Sturmian bounds for H₈⁷⁺ as a piece of the face-centred cubic lattice

Nuclei 1–8, each of charge 1, are fixed at (0,1,2), (1,1,1), (1,2,0), (1,3,1), (2,0,1), (2,1,2), (2,2,1) and (3,2,2), in units of 0.8/√2. An electron in ℝ³, at distances r₁, …, r₈ from them, has H = −½Δ − 1/r₁ − … − 1/r₈ in atomic units. We enclose its ground energy E.

Bounds are rounded outwards (lower ones down, upper ones up), and the ratios Mv/v up for E's lower bound and down for its upper one. Gaps and percentages of −E come from the printed bounds.

The point group is C₁, and no two sites are equivalent. The table gives the distances Rᵢⱼ, the potential of the other charges Zⱼ, and ⟨H⟩ (rounded up) in each nucleus's own 1s orbital. Distances, overlaps and matrices are shown rounded, but used unrounded.
site | to 1 | to 2 | to 3 | to 4 | to 5 | to 6 | to 7 | to 8 | Σ Zⱼ/Rᵢⱼ | 1s energy
1 | 0 | 0.8 | 1.39 | 1.39 | 1.39 | 1.13 | 1.39 | 1.79 | 5.58 | −4.95
2 | 0.8 | 0 | 0.8 | 1.13 | 0.8 | 0.8 | 0.8 | 1.39 | 7.86 | −5.78
3 | 1.39 | 0.8 | 0 | 0.8 | 1.39 | 1.39 | 0.8 | 1.6 | 6.54 | −5.28
4 | 1.39 | 1.13 | 0.8 | 0 | 1.79 | 1.39 | 0.8 | 1.39 | 6.11 | −5.13
5 | 1.39 | 0.8 | 1.39 | 1.79 | 0 | 0.8 | 1.13 | 1.39 | 6.11 | −5.13
6 | 1.13 | 0.8 | 1.39 | 1.39 | 0.8 | 0 | 0.8 | 0.8 | 7.33 | −5.59
7 | 1.39 | 0.8 | 0.8 | 0.8 | 1.13 | 0.8 | 0 | 0.8 | 7.86 | −5.78
8 | 1.79 | 1.39 | 1.6 | 1.39 | 1.39 | 0.8 | 0.8 | 0 | 5.85 | −5.00
Site 2 gives E ≤ −5.78, and merging all 8 units of charge gives E ≥ −32.

In the inner product of −½Δ + k²/2, k/rᵢ = Σₙ Pᵢₙ/n, where Pᵢₙ projects on the n² Sturmians of shell n about site i (hydrogen orbitals, all with exponent k). So H ≥ −k²/2 exactly when K = Σ ZᵢPᵢₙ/n is at most k (Birman–Schwinger). Past shell N, replacing 1/n by 1/(N+1) raises K and gives a lower bound on E, while replacing it by 0 gives an upper bound. As Σₙ Pᵢₙ = 1, either leaves a finite matrix.

For N = 1, K ≤ 4 + ½Σ ZᵢPᵢ₁, and that sum's nonzero eigenvalues are those of Mᵢⱼ = S(Rᵢⱼ)Zⱼ, with the overlap S(R) = (1+kR)e^(−kR). For a positive v, the top one lies between the least and greatest (Mv)ᵢ/vᵢ (Collatz–Wielandt). At k = 4.8, S(0.8) = 0.104, S(1.13) = 0.028, S(1.39) = 0.0099, S(1.6) = 0.0040 and S(1.79) = 0.0018. Here are M and a v:
M | 1 | 2 | 3 | 4 | 5 | 6 | 7 | 8 | v | Mv/v
1 | 1 | 0.104 | 0.010 | 0.010 | 0.010 | 0.028 | 0.010 | 0.002 | 1 | 1.174
2 | 0.104 | 1 | 0.104 | 0.028 | 0.104 | 0.104 | 0.104 | 0.010 | 1 | 1.559
3 | 0.010 | 0.104 | 1 | 0.104 | 0.010 | 0.010 | 0.104 | 0.004 | 1 | 1.346
4 | 0.010 | 0.028 | 0.104 | 1 | 0.002 | 0.010 | 0.104 | 0.010 | 1 | 1.268
5 | 0.010 | 0.104 | 0.010 | 0.002 | 1 | 0.104 | 0.028 | 0.010 | 1 | 1.268
6 | 0.028 | 0.104 | 0.010 | 0.010 | 0.104 | 1 | 0.104 | 0.104 | 1 | 1.465
7 | 0.010 | 0.104 | 0.104 | 0.104 | 0.028 | 0.104 | 1 | 0.104 | 1 | 1.559
8 | 0.002 | 0.010 | 0.004 | 0.010 | 0.010 | 0.104 | 0.104 | 1 | 1 | 1.244
So K ≤ 4 + 1.559/2 ≤ 4.8, and E ≥ −11.52.
For the upper bound, K ≥ Σ ZᵢPᵢ₁. At k = 2.65, S(0.8) = 0.374, S(1.13) = 0.199, S(1.39) = 0.119, S(1.6) = 0.075 and S(1.79) = 0.050. Here are M and a v:
M | 1 | 2 | 3 | 4 | 5 | 6 | 7 | 8 | v | Mv/v
1 | 1 | 0.374 | 0.119 | 0.119 | 0.119 | 0.199 | 0.119 | 0.050 | 8 | 2.689
2 | 0.374 | 1 | 0.374 | 0.199 | 0.374 | 0.374 | 0.374 | 0.119 | 14 | 2.702
3 | 0.119 | 0.374 | 1 | 0.374 | 0.119 | 0.119 | 0.374 | 0.075 | 11 | 2.656
4 | 0.119 | 0.199 | 0.374 | 1 | 0.050 | 0.119 | 0.374 | 0.119 | 9 | 2.802
5 | 0.119 | 0.374 | 0.119 | 0.050 | 1 | 0.374 | 0.199 | 0.119 | 10 | 2.668
6 | 0.199 | 0.374 | 0.119 | 0.119 | 0.374 | 1 | 0.374 | 0.374 | 13 | 2.659
7 | 0.119 | 0.374 | 0.374 | 0.374 | 0.199 | 0.374 | 1 | 0.374 | 14 | 2.708
8 | 0.050 | 0.119 | 0.075 | 0.119 | 0.119 | 0.374 | 0.374 | 1 | 9 | 2.695
So K reaches 2.656 ≥ 2.65, and E ≤ −3.51125.

More shells, with k tuned, give these bounds in interval arithmetic.
N | functions | tail 8/(N+1) | lower | upper | gap/(−E) | time
1 | 8 | 4 | −11.2 | −3.5 | 97% | 30 ms
2 | 40 | 8/3 | −8.37 | −5.93 | 31% | 30 ms
3 | 112 | 2 | −8.04 | −7.40 | 8.0% | 30 ms
4 | 240 | 8/5 | −8.00 | −7.88 | 1.5% | 70 ms
6 | 728 | 8/7 | −7.980 | −7.958 | 0.28% | 0.4 s
8 | 1632 | 8/9 | −7.9756 | −7.9657 | 0.12% | 3.1 s
From N = 4 to 8 the gap falls like N^−3.6. The upper bound passes site 2's −5.78 by N = 2. An uncertified Ritz calculation in 380 Gaussians gives −7.9715.

A cut only misprices the weight beyond it. Here, uncertified, are the N = 8 trial state's weights ⟨Pᵢₙ⟩ in percent, the Gaussians' ⟨1/rᵢ⟩ = −∂E/∂Zᵢ, and the same derivative of the N = 2 lower bound.
site | n=1 | 2 | 3 | 4 | 5 | n>5 | ⟨1/rᵢ⟩ | at N=2
1 | 5.6 | 23.7 | 41.0 | 24.2 | 3.5 | 2.0 | 0.960 | 1.14
2 | 36.4 | 45.3 | 15.9 | 1.5 | 0.4 | 0.5 | 1.64 | 1.80
3 | 14.2 | 36.9 | 35.6 | 10.9 | 1.3 | 1.1 | 1.20 | 1.39
4 | 9.2 | 30.1 | 38.9 | 17.4 | 2.7 | 1.7 | 1.07 | 1.26
5 | 10.3 | 32.7 | 39.4 | 14.6 | 1.7 | 1.3 | 1.11 | 1.29
6 | 25.7 | 44.0 | 25.0 | 3.9 | 0.7 | 0.7 | 1.44 | 1.62
7 | 36.8 | 45.3 | 16.0 | 1.1 | 0.4 | 0.4 | 1.64 | 1.82
8 | 7.2 | 26.6 | 39.6 | 21.2 | 3.6 | 1.8 | 1.01 | 1.21
So ⟨−½Δ⟩ ≈ −7.972 + 0.960 + 1.64 + 1.20 + 1.07 + 1.11 + 1.44 + 1.64 + 1.01 ≈ 2.1. Cutting only some sites from 6 shells to 2 drops the lower bound from −7.980 to −8.060 for {1} (1.0% of −E), −8.053 for {8} (0.92%), −8.040 for {4} (0.75%), −8.028 for {5} (0.60%), −8.017 for {3} (0.46%), −7.997 for {6} (0.21%), −7.989 for {2} (0.11%) and −7.988 for {7} (0.10%).

Taking one nucleus away, with the others fixed, releases its repulsion less the rise in E:
removed | N | new E | repulsion lost | net energy released
1 | 7 | [−7.071, −7.058] | [5.5796, 5.5797] | [4.662, 4.685]
2 | 7 | [−6.517, −6.503] | [7.8555, 7.8556] | [6.382, 6.407]
3 | 7 | [−6.886, −6.873] | [6.5400, 6.5401] | [5.437, 5.461]
4 | 7 | [−6.993, −6.979] | [6.1079, 6.1080] | [5.111, 5.136]
5 | 7 | [−6.956, −6.943] | [6.1079, 6.1080] | [5.075, 5.099]
6 | 7 | [−6.689, −6.675] | [7.3272, 7.3273] | [6.026, 6.051]
7 | 7 | [−6.510, −6.496] | [7.8555, 7.8556] | [6.375, 6.400]
8 | 7 | [−7.040, −7.028] | [5.8490, 5.8491] | [4.901, 4.924]
These bounds don't decide whether losing 2 or 7 releases most.